A strict-correlation bound on the ground state of four electrons hopping on 7 sites of a square lattice

A finite lattice model has four spin-½ electrons, at most two per site. The sites are A (2,0), B (3,0), C (0,1), D (1,1), E (2,1), F (0,2), G (1,2):

      A B
  C D E
  F G

The Coulomb pair energy 120/r is rounded to w = 120, 85, 60, 54, 42, 38, 33 at squared distances r² = 1, 2, 4, 5, 8, 10, 13. A pair on one site has w = 360. A trap 12r² around D gives the rounded site energies v = A 24, B 60, C 12, D 0, E 12, F 24, G 12. With n_i counting the particles on site i, the Hamiltonian is Ĥ = T + Σ v_i n_i + W, where W is the total repulsion and T hops with amplitude −t = −30 along the bonds AB, AE, CD, CF, DE, DG, FG. E₀ is its lowest eigenvalue.

Bounds are rounded outwards (lower ones down, upper ones up). Gaps come from the printed numbers.

The pair energies are
    A   B   C   D   E   F   G
A 360 120  54  85 120  42  54
B     360  38  54  85  33  42
C         360 120  60 120  85
D             360 120  85 120
E                 360  54  85
F                     360 120
G                         360

Upper bounds. Without hopping, the best configuration (list of occupied sites) is BCEG, with repulsion 38 + 85 + 42 + 60 + 85 + 85 = 395 and site energy 96, so E₀ ≤ 491. A trial vector from diagonalizing 441 states of least |S_z| gives E₀ ≤ 373.71, with ⟨n⟩ = A 0.50, B 0.78, C 0.66, D 0.31, E 0.66, F 0.55, G 0.54. Gaps are relative to the 117.29 that hopping gains.

Lower bounds. For any potential u, Ĥ = (T + Σ (v_i + u_i) n_i) + (W − Σ u_i n_i). The first part describes free fermions, and is at least the sum of its lowest filled levels, which are rounded down here. The second is classical, and is at least its minimum over the 161 configurations.
1. Take u = 0. The filled levels sum to −2·55.91 − 2·19.84 = −151.50. The classical minimum is 390, at BCEF. So E₀ ≥ 238.50 (gap 115%).
2. Take u = −v, which leaves bare hopping. The filled levels sum to −2·65.67 − 2·42.43 = −216.20. The classical minimum is 395 + 96 = 491, at BCEG. So E₀ ≥ 274.80 (gap 84%).
3. Take the mean field of the trial occupations, Σ_{j≠i} w_ij ⟨n_j⟩ + 180⟨n_i⟩, rounded and shifted: u = (38, 0, 25, 71, 59, 13, 33). The filled levels sum to −2·16.66 + 2·18.37 = 3.42. The classical minimum is 395 − 117 = 278, at BCEG. So E₀ ≥ 281.42 (gap 79%).
4. Maximize over u, which is Kohn–Sham theory with the strictly correlated functional, and round: u = (63, 0, 58, 92, 65, 54, 62). The filled levels sum to 2·13.57 + 2·32.98 = 93.10. The classical minimum is 393 − 183 = 210, at ABCG (tied with ABDF, ACEF, ACEG and BCEG). So E₀ ≥ 303.10 (gap 60%).

Before u is rounded, mixtures of the free ground states and of the classical minima share one density, A 0.70, B 0.81, C 0.55, D 0.45, E 0.49, F 0.52, G 0.48 (uncertified). The determinant of the filled levels is itself a trial state, with energy at most 482.4. The gap of 70.61 has two sources: the trial vector lies 41.61 above step 4's sum of levels and 29.00 above its classical minimum. Eight of the vector's likeliest configurations are
configuration | repulsion W | Σu | W − Σu above its minimum | probability
BCEG | 38 + 85 + 42 + 60 + 85 + 85 = 395 | 185 | 0 | 0.161
BCEF | 38 + 85 + 33 + 60 + 120 + 54 = 390 | 177 | 3 | 0.118
ABCG | 120 + 54 + 54 + 38 + 42 + 85 = 393 | 183 | 0 | 0.085
BDEF | 54 + 85 + 33 + 120 + 85 + 54 = 431 | 211 | 10 | 0.065
BEFG | 85 + 33 + 42 + 54 + 85 + 120 = 419 | 181 | 28 | 0.062
ACEG | 54 + 120 + 54 + 60 + 85 + 85 = 458 | 248 | 0 | 0.062
ACEF | 54 + 120 + 42 + 60 + 120 + 54 = 450 | 240 | 0 | 0.048
ABCF | 120 + 54 + 42 + 38 + 33 + 120 = 407 | 175 | 22 | 0.048

Changing the hopping, with u optimized anew and each gap relative to that hopping's gain:
t | E₀ ≥, with u = 0 | E₀ ≥, best u | E₀ ≤ | gap
2 | 411.2 | 486.60 | 489.68 | 233%
8 | 383.2 | 452.57 | 475.44 | 147%
20 | 306.7 | 372.34 | 425.49 | 81%
30 | 238.5 | 303.10 | 373.71 | 60%
80 | −115.0 | −52.36 | 64.77 | 27%
200 | −976.4 | −913.86 | −765.03 | 12%